A correlation in the Ising model with three-spin terms on the medial martini lattice

The infinite medial martini lattice has sites A to F in each cell (x,y). The bonds are A–B, A–C, A–E(1,−1), A–F(0,−1), B–C, B–D, B–E, C–D, C–F, D–E, D–F, E–F(−1,0) and their translates, where a bare letter means cell 0. Each site has a spin + or −, and δᵢⱼ is 1 for equal spins and 0 otherwise. Likewise uᵢ = 1 marks a + spin, and tᵢⱼₖ = 1 three spins whose product is +. The Boltzmann weight has a factor 2^δᵢⱼ for each bond and (4/3)^(tᵢⱼₖ) for each triangle of bonds. Bound ⟨δᵢⱼ⟩ on sites C and D, averaged over the lattice's symmetries, in any periodic Gibbs state.

Bounds are rounded outwards (lower ones down, upper ones up), and the gaps between them come from the printed numbers.

Averaging over lattice symmetries keeps a state Gibbs. In a Gibbs state any finite set of free sites has Boltzmann probabilities given its boundary (the Dobrushin–Lanford–Ruelle equations), but the boundary's distribution is unknown. So any quantity's average lies between its least and greatest conditional mean, and terms that average to zero by symmetry may be added to it first. The tables give these conditional means, with one boundary state for each distinct row of means, and in each ⟨X⟩ is the wanted average.

Let site 0 = B be free, with the boundary 1 = A, 2 = C, 3 = D, 4 = E. Take X = (δ₀₂ + δ₀₃)/2, Y = δ₂₃, V = u₀ and W = (u₂ + u₃)/2. By symmetry ⟨X⟩ = ⟨Y⟩ and ⟨V⟩ = ⟨W⟩.
boundary | odds +:− | X | Y | V | W | X + (1/20)(X − Y) − (3/20)(V − W) | X + (2/5)(X − Y) + (9/10)(V − W)
++++ | 1024:27 | 0.97431 | 1 | 0.97431 | 1 | 0.977 | 0.94091
+++− | 16:3 | 16/19 | 1 | 16/19 | 1 | 0.858 | 0.637
++−+ | 3:1 | 1/2 | 0 | 3/4 | 1/2 | 0.488 | 0.925
++−− | 4:3 | 1/2 | 0 | 4/7 | 1/2 | 0.514 | 0.764
+−+− | 27:64 | 1/2 | 0 | 27/91 | 1/2 | 0.555 | 0.517
+−−+ | 3:4 | 4/7 | 1 | 3/7 | 0 | 17/35 | 0.786
+−−− | 1:3 | 3/4 | 1 | 1/4 | 0 | 0.700 | 0.875
−++− | 3:4 | 3/7 | 1 | 3/7 | 1 | 17/35 | −0.314
−+−− | 3:16 | 1/2 | 0 | 3/19 | 1/2 | 0.576 | 0.392
−−−− | 4:27 | 27/31 | 1 | 4/31 | 0 | 0.845 | 0.935
X + (1/20)(X − Y) − (3/20)(V − W) is least at +−−+ and −++−, so ⟨X⟩ ≥ 17/35. X + (2/5)(X − Y) + (9/10)(V − W) is greatest at ++++, so ⟨X⟩ ≤ 0.9410.

Let sites 0 = B and 1 = C be free, with the boundary 2 = A, 3 = D, 4 = E, 5 = F. Take X = δ₀₁, Y = (u₀ + u₁)/2 and V = u₃. By symmetry ⟨Y⟩ = ⟨V⟩.
boundary | odds ++:+−:−+:−− | X | Y | V | X − (1/12)(Y − V) | X + (2/5)(Y − V)
++++ | 1024:27:27:9 | 1033/1087 | 1051/1087 | 1 | 0.953 | 5093/5435
+++− | 1024:192:27:64 | 0.83244 | 0.86725 | 1 | 0.844 | 0.779
++−− | 144:27:27:64 | 104/131 | 171/262 | 1 | 0.823 | 0.655
+−++ | 9:3:3:4 | 13/19 | 12/19 | 0 | 0.632 | 0.937
+−+− | 12:9:4:12 | 24/37 | 1/2 | 0 | 539/888 | 0.849
+−−− | 4:3:3:9 | 13/19 | 7/19 | 0 | 0.654 | 0.832
−+++ | 64:12:12:9 | 73/97 | 76/97 | 1 | 0.771 | 0.666
−++− | 48:64:9:48 | 96/169 | 1/2 | 1 | 0.610 | 0.368
−+−− | 9:12:12:64 | 73/97 | 21/97 | 1 | 0.818 | 0.439
−−++ | 27:64:64:192 | 219/347 | 91/347 | 0 | 0.609 | 0.736
−−+− | 27:144:64:432 | 459/667 | 131/667 | 0 | 0.672 | 0.767
−−−− | 3:16:16:108 | 111/143 | 19/143 | 0 | 0.765 | 0.829
X − (1/12)(Y − V) is least at +−+−, so ⟨X⟩ ≥ 539/888. X + (2/5)(Y − V) is greatest at ++++, so ⟨X⟩ ≤ 5093/5435.

Let sites 0 = A, 1 = B and 2 = C be free, with the boundary 3 = E(1,−1), 4 = F(0,−1), 5 = D, 6 = E, 7 = F. Take X = δ₁₂, Y = (δ₀₁ + δ₀₂)/2, V = (δ₅₆ + δ₅₇)/2 and W = (δ₁₅ + δ₂₅)/2. By symmetry ⟨Y⟩ = ⟨V⟩ and ⟨X⟩ = ⟨W⟩.
boundary | X | Y | V | W | X + (1/16)(Y − V) + (2/9)(X − W) | X + (5/16)(Y − V) − (4/11)(X − W)
+++++ | 0.941 | 0.931 | 1 | 0.958 | 0.933 | 0.9256
++++− | 0.809 | 0.835 | 1/2 | 0.835 | 0.824 | 0.923
+++−− | 0.78677 | 0.67522 | 0 | 0.57749 | 0.875 | 0.922
++−++ | 0.675 | 0.650 | 0 | 0.434 | 0.769 | 0.790
++−+− | 399/607 | 344/607 | 1/2 | 344/607 | 0.682 | 0.645
++−−− | 233/329 | 164/329 | 1 | 228/329 | 0.6802 | 0.546
+−+++ | 53/59 | 227/295 | 1 | 271/295 | 0.879 | 0.834
+−++− | 192/265 | 0.717 | 1/2 | 0.717 | 0.740 | 0.790
+−+−− | 10/13 | 19/26 | 0 | 51/130 | 0.899 | 0.861
+−−++ | 15/23 | 16/23 | 0 | 68/115 | 0.709 | 0.847
+−−+− | 27/40 | 281/400 | 1/2 | 281/400 | 0.682 | 0.748
+−−−− | 3/4 | 29/40 | 1 | 4/5 | 0.722 | 0.682
−−+++ | 169/196 | 31/49 | 1 | 347/392 | 0.834 | 0.756
−−++− | 448/667 | 0.644 | 1/2 | 0.644 | 0.687 | 0.707
−−+−− | 173/227 | 171/227 | 0 | 72/227 | 0.908 | 0.836
−−−++ | 173/269 | 192/269 | 0 | 176/269 | 0.685 | 0.870
−−−+− | 111/163 | 122/163 | 1/2 | 122/163 | 0.682 | 0.783
−−−−− | 77/101 | 80/101 | 1 | 84/101 | 0.734 | 0.723
X + (1/16)(Y − V) + (2/9)(X − W) is least at ++−−−, so ⟨X⟩ ≥ 0.6802. X + (5/16)(Y − V) − (4/11)(X − W) is greatest at +++++, so ⟨X⟩ ≤ 0.9256.

Using every such identity gives a linear program for the boundary states' probabilities. Each row below adds one set of free sites, which replaces any that it contains. Gaps are relative to |⟨δᵢⱼ⟩ − 1/2|, the distance from random states, which is 0.352 at the last row's midpoint.
region added | unknowns | ⟨δᵢⱼ⟩ ≥ | ⟨δᵢⱼ⟩ ≤ | gap | time
each single site | 20 | 0.559 | 0.888 | 93% | <0.01 s
B, C | 22 | 0.737 | 0.879 | 40% | <0.01 s
E(1,−1), A | 32 | 0.766 | 0.875 | 31% | <0.01 s
A, B | 64 | 0.802 | 0.875 | 21% | 0.02 s
B, C, D | 56 | 0.802 | 0.875 | 21% | 0.01 s
A, B, C | 44 | 0.821 | 0.869 | 14% | 0.01 s
A, B, C, D | 30 | 0.822 | 0.869 | 13% | 0.01 s
A, B, C, D, E | 40 | 0.835 | 0.862 | 7.7% | 0.02 s
A, B, C, D, E, F | 36 | 0.841 | 0.862 | 6.0% | 0.02 s
B(0,−1), C(0,−1), D(0,−1), F(0,−1), A, B, C | 80 | 0.844 | 0.859 | 4.3% | 0.06 s

In row 10, the range is [0.744, 0.905] from one region and its own symmetries alone, [0.832, 0.869] with identities between single sites and [0.844, 0.859] with those between pairs. The largest shifts, in total variation, that each neighbour alone can cause in a site's distribution sum to as much as 2×165/364 + 2×943/1729 ≈ 2.00, so Dobrushin's criterion does not apply. With the weight 2^(δᵢⱼ) changed to w^(δᵢⱼ), row 10 gives [0.574, 0.576] at w = 5/4, [0.662, 0.667] at w = 3/2, [0.942, 0.984] at w = 3 and [0.955, 0.999] at w = 5.